21 + 7 + 1 unequal charges on the sphere S² with the logarithmic repulsion −ln r

29 classical particles lie on the unit sphere in ℝ³: 21 of kind A with charge q = 1, 7 of kind B with charge q = 3 and 1 of kind C with charge q = 4. A pair at chord distance r has the energy qq′ times −ln r. Enclose the lowest total energy E₀.

Bounds are rounded outwards (lower ones down, upper ones up). Unless stated otherwise, gaps come from the printed bounds.

With t = x·y = 1 − r²/2, two unit charges have f(t) = −½ ln(2 − 2t). The zonal polynomials of S² are P₁ = t, P₂ = (3t² − 1)/2, P₃ = (5t³ − 3t)/2, P₄ = (35t⁴ − 30t² + 3)/8, … By the addition theorem, Σ_ij z_i z_j P_k(t_ij) ≥ 0 for any weights z.

First take z = q. Then any h = Σ c_k P_k ≤ f with c₁, c₂, … ≥ 0 gives E₀ ≥ [2116c₀ − 100h(1)]/2, as Σq = 46 and Σq² = 100. That is the Delsarte–Yudin problem for M = 529/25 ≈ 21.16 equal particles. If their low multipoles vanished, a particle's partners would have Σ t^j = M⟨t^j⟩ − 1, with the uniform average ⟨t^j⟩, that is −1, 6.0533, −1, 3.232, −1, 2.0229, … The best h of degree m touches f at the nodes t of their Gauss or Radau rule, with weights w, and proves 50 Σ w f. The table skips some m, and uses the unrounded t and w.
m | t (w) | f(t) | lower bound
1 | −0.050 (20.16) | −0.3708 | −373.8
2 | −1 (5), 0.264 (15.16) | −0.6931, −0.1935 | −320.0
3 | −0.604 (9.92), 0.488 (10.24) | −0.5828, −0.01234 | −295.5
4 | −1 (2.17), −0.342 (10.07), 0.584 (7.91) | −0.6931, −0.4938, 0.09208 | −287.61
5 | −0.798 (5.28), −0.096 (8.63), 0.647 (6.25) | −0.6398, −0.3923, 0.1735 | −284.05
7 | −0.932 (2.02), −0.570 (5.56), 0.054 (7.13), 0.674 (5.45) | −0.6759, −0.5722, −0.3189, 0.2131 | −283.02

A single h touches f at the same t for all pairs, whatever their charges. Instead give pairs of the kinds a and b their own h_ab = c_ab + Σ G_k[a, b] P_k ≤ f. If the matrices G_k are positive semidefinite, each multipole term T_k = ½ Σ_ij q_i q_j G_k[a_i, a_j] P_k(t_ij) is nonnegative, and E is a constant plus Σ_pairs qq′(f − h_ab) + Σ T_k. A certificate of degree 3, checked in interval arithmetic, is
h_AA = −0.2455 + 0.644 P₁ + 0.25 P₂ + 0.11 P₃
h_AB = −0.2468 + 0.624 P₁ + 0.228 P₂ + 0.084 P₃
h_AC = −0.2488 + 0.614 P₁ + 0.217 P₂ + 0.073 P₃
h_BB = −0.2504 + 0.606 P₁ + 0.21 P₂ + 0.065 P₃
h_BC = −0.2532 + 0.595 P₁ + 0.199 P₂ + 0.056 P₃
The lone C has no pair of its own, and G_k[C, C] = 0.586, 0.189, 0.049. The G_k pass an exact positivity test, with determinants 5.3×10⁻⁷, 3.2×10⁻⁸, 4.5×10⁻⁸. The constant is qq′c_ab for each pair, less ½q² Σ_k G_k[a, a] for each particle:
E₀ ≥ 210 × (−0.2455) + 441 × (−0.2468) + 84 × (−0.2488) + 189 × (−0.2504) + 84 × (−0.2532) − 10.5 × 1.004 − 31.5 × 0.881 − 8 × 0.824 = −294.7729.

Semidefinite programs give the best certificates. The middle columns are the dual optimum's nearest shell with at least 0.05 partners, as t (partners), and are uncertified.
degree | A around A | A around B | A around C | B around B | B around C | lower bound | seconds
1 | 0.004 (20) | −0.042 (21) | −0.067 (21) | −0.09 (6) | −0.116 (7) | −373.5 | 0.06
2 | 0.338 (15.71) | 0.273 (15.46) | 0.238 (13.65) | 0.204 (4.52) | 0.166 (6.09) | −319.4 | 0.09
3 | 0.579 (11.41) | 0.496 (9.47) | 0.449 (9.19) | 0.408 (3.5) | 0.357 (4.33) | −294.5 | 0.2
6 | 0.804 (5.66) | 0.67 (4.69) | 0.582 (6.88) | 0.534 (2.76) | 0.446 (2.9) | −280.87 | 0.3
9 | 0.844 (3.3) | 0.705 (5.46) | 0.65 (5.34) | 0.529 (1.73) | 0.466 (2.49) | −279.655 | 0.4
15 | 0.847 (3.03) | 0.715 (5.13) | 0.652 (6.44) | 0.55 (1.61) | 0.476 (1.49) | −279.5069 | 0.8
24 | 0.847 (2.78) | 0.715 (5.64) | 0.652 (6.53) | 0.55 (1.25) | 0.476 (1.43) | −279.5051 | 1.5

The best of 800 numerical descents (point group C1) has its nearest pairs in these ranges (up to four in a row).
pairs | t (partners) | energy of all such pairs
A around A | 0.88 to 0.79 (2.76), 0.66 to 0.29 (3.33), 0.23 to −1 (13.9) | −51.4502
A around B | 0.76 to 0.66 (5.43), 0.6 (0.14), 0.45 to 0.15 (4.43), −0.01 to −0.97 (11) | −105.9470
A around C | 0.68 to 0.63 (6), 0.21 to 0.16 (3), −0.21 to −0.34 (5), −0.67 to −0.73 (7) | −25.0291
B around B | 0.57 to 0.54 (1.14), 0.46 (0.29), 0.13 (0.29), 0.05 to −0.003 (1.43) | −68.1239
B around C | 0.48 to 0.44 (2), −0.01 to −0.04 (3), −0.54 (1), −1 (1) | −28.8758
So −279.5051 ≤ E₀ ≤ −279.4260. Relative to the correlation energy (the 84.73 saved over random positions), the gap is 4.2% with a single h of degree 7, and with matrices 111% at degree 1, 47% at 2, 18% at 3, 1.7% at 6, 0.27% at 9, 0.095% at 15 and 0.093% at 24.

From unrounded values, the last gap comes from f − h on AA pairs (23%), f − h on AB pairs (21%), T₈ (9%), T₁₀ (7%) and other terms, each no larger (40% in all). In the degree-24 certificate, the top eigenvectors of G₁, G₂, …, times the charges, weight a C 3.74, 3.23, 2.53, 1.69, 0.79, −0.08, −0.82, −1.39 times as much as an A, against the charge ratio 4.